⁴⁴Ar in the d3/2–f7/2 shell model with a Gaussian force, spin 6

⁴⁴Ar is modelled as two protons and ten neutrons outside an inert ³²S core, in the finite basis of the orbits 0d3/2 and 0f7/2 at ε = 0 and 2.9 MeV. They interact only through the force v exp(−r₁₂²/b²), for oscillator orbitals of length b, with v = −30, −30, 0 and 0 MeV in triplet-even, singlet-even, triplet-odd and singlet-odd states. Bound E, the lowest of the 53 levels with spin I = 6 and either parity.

Bounds are rounded outwards (lower ones down, upper ones up). Gaps come from the printed numbers, and each set of other percentages is rounded to sum to 100%.

Diagonal elements of the interaction V, in MeV:
d3/2–d3/2, J = 0…3: −1.65, −1.37, −0.52, −1.97
d3/2–f7/2, J = 2…5: −2.42, −1.31, −0.81, −1.84 (T = 0) and −0.05, −0.33, −0.05, −1.51 (T = 1)
f7/2–f7/2, J = 0…7: −1.98, −1.18, −0.84, −0.87, −0.41, −0.83, −0.28, −1.94
Between J = 0 pairs in d3/2, f7/2, V ≈ [−1.65, −1.53; −1.53, −1.98].

Average over all determinants of protons (d3/2)², neutrons (d3/2)⁴ (f7/2)⁶. Pair counts times means of the unrounded V, isospin 0 then 1, are 5·(−1.7876) + 10·(−0.7080) for d3/2–d3/2, 6·(−1.5236) + 30·(−0.6148) for d3/2–f7/2 and 15·(−0.4810) for f7/2–f7/2. With Σε = 17.4, this centroid, taken without regard to spin, is −33.42.

H is the sum over 66 pairs of V + (ε₁ + ε₂)/11, whose lowest eigenvalues, with their (J, T), are at least −3.088 (0⁺, 1), −2.153 (2⁻, 0), −2.064 (3⁺, 0), −2.003 (1⁺, 0) and −1.576 (5⁻, 0). So E ≥ 66·(−3.088) ≥ −203.81. By Yang's bound one pair state holds at most 12·14/(2·24) = 7/2 pairs, so filling the multiplets gives E ≥ (21/2)·(−3.088) + (35/2)·(−2.153) + (49/2)·(−2.064) + (21/2)·(−2.003) + 3·(−1.576) ≥ −146.43.

Minimizing ⟨H⟩ over two-body density matrices that obey necessary conditions gives a lower bound. Coupled to good angular momentum, the matrix has 24 entries, with ⟨I²⟩ = 42 (which fixes the spin only on average) and ⟨T²⟩ ≥ 20. D, Q and G require ⟨O†O⟩ ≥ 0 for O = aa, a†a† and a†a, and T1 and T2 require ⟨O†O + OO†⟩ ≥ 0 for a†a†a† and a†a†a, in blocks labelled by the rank, parity and isospin of O. Where a row's optimum clearly violates a block not yet imposed, one is named. The last row gives up isospin averaging, to fix exactly Z = 2 valence protons.
conditions | blocks, largest size | E ≥ | gap | violated eigenvalue | time
D | 16, 2 | −148.17 | 7400% | G(1⁺, 0): −6.3 | 20 ms
DQ | 32, 2 | −129.32 | 6168% | G(2⁻, 0): −3.4 | 30 ms
DG | 40, 2 | −42.61 | 501% | Q(3⁻, 0): −0.088 | 40 ms
DQG | 56, 2 | −40.51 | 363% | T2(3/2⁺, 1/2): −0.24 | 40 ms
+T1 | 89, 7 | −38.64 | 241% | T2(7/2⁻, 1/2): −0.078 | 90 ms
+T2 | 128, 20 | −37.46 | 164% | – | 0.2 s
+sharp Z | 142, 40 | −35.47 | 34% | – | 0.8 s
From above, diagonalization in the better parity sector (73 states, 50 ms) gives −34.95. So −35.47 ≤ E ≤ −34.95 MeV, with the lower bound from the +sharp Z row, whose own certificate isn't printed. Gaps to that upper bound are shares of 1.53 MeV, the trial state's gain below the centroid.

In the trial state, the DQG certificate's squares make up its gap of 5.56 MeV (G 55%, Q 28%, D 17%). Of its 24 G blocks, these matter most. Listed, from unrounded values, are the lowest eigenvalue at the DQ optimum, the MeV lost if the block is dropped, its squares' value in the trial state, and the main transitions in its leading square.
block | eigenvalue | loss | value | transitions
(2⁻, 0) | −3.42 | 5.2 | 0.54 | 87% f7/2→d3/2, 13% d3/2→f7/2
(3⁺, 0) | −1.82 | 3.0 | 0.37 | 100% f7/2→f7/2
(1⁺, 0) | −2.88 | 2.2 | 0.41 | 58% d3/2→d3/2, 42% f7/2→f7/2
(5⁺, 0) | −1.84 | 1.2 | 0.21 | 100% f7/2→f7/2
(3⁻, 0) | −2.31 | 0.20 | 0.34 | 69% f7/2→d3/2, 31% d3/2→f7/2
(7⁺, 0) | −1.85 | 0.15 | 0.33 | 100% f7/2→f7/2
(4⁻, 0) | −1.86 | 0.10 | 0.08 | 89% f7/2→d3/2, 11% d3/2→f7/2
(2⁻, 1) | −0.81 | 0.040 | 0.65 | 69% f7/2→d3/2, 31% d3/2→f7/2

The orbits' occupations (uncertified), and the number of pairs in the fullest J = 0 isotriplet:
optimum | d3/2 | f7/2 | pairs
DQ | 4.00 | 8.00 | 27.45
DQG | 4.76 | 7.24 | 2.89
+T1 | 5.50 | 6.50 | 2.40
+T2 | 5.79 | 6.21 | 2.24
diagonalization | 5.95 | 6.05 | 2.27

The lowest level of each of these spins, with the same H, has these two lower bounds and upper bound:
I | DQG | +T2, proton number fixed exactly | E ≤
0 | −41.06 | −37.12 | −37.10
2 | −40.99 | −36.93 | −36.04
4 | −40.81 | −36.42 | −35.17
6 | −40.51 | −35.47 | −34.95
8 | −40.05 | −33.83 | −33.70
10 | −39.39 | −31.10 | −29.86
Above the I = 0 level, I = 2 lies at 0.17 to 1.08, I = 4 lies at 0.68 to 1.95 and I = 6 lies at 1.63 to 2.17 MeV, and I = 8 and 10 lie above it too. A mixture of the I = 0 and 8 trial states has the same ⟨I²⟩ as I = 6 and an energy of at most −35.11, so no further positivity condition could lift that spin's bound above that energy.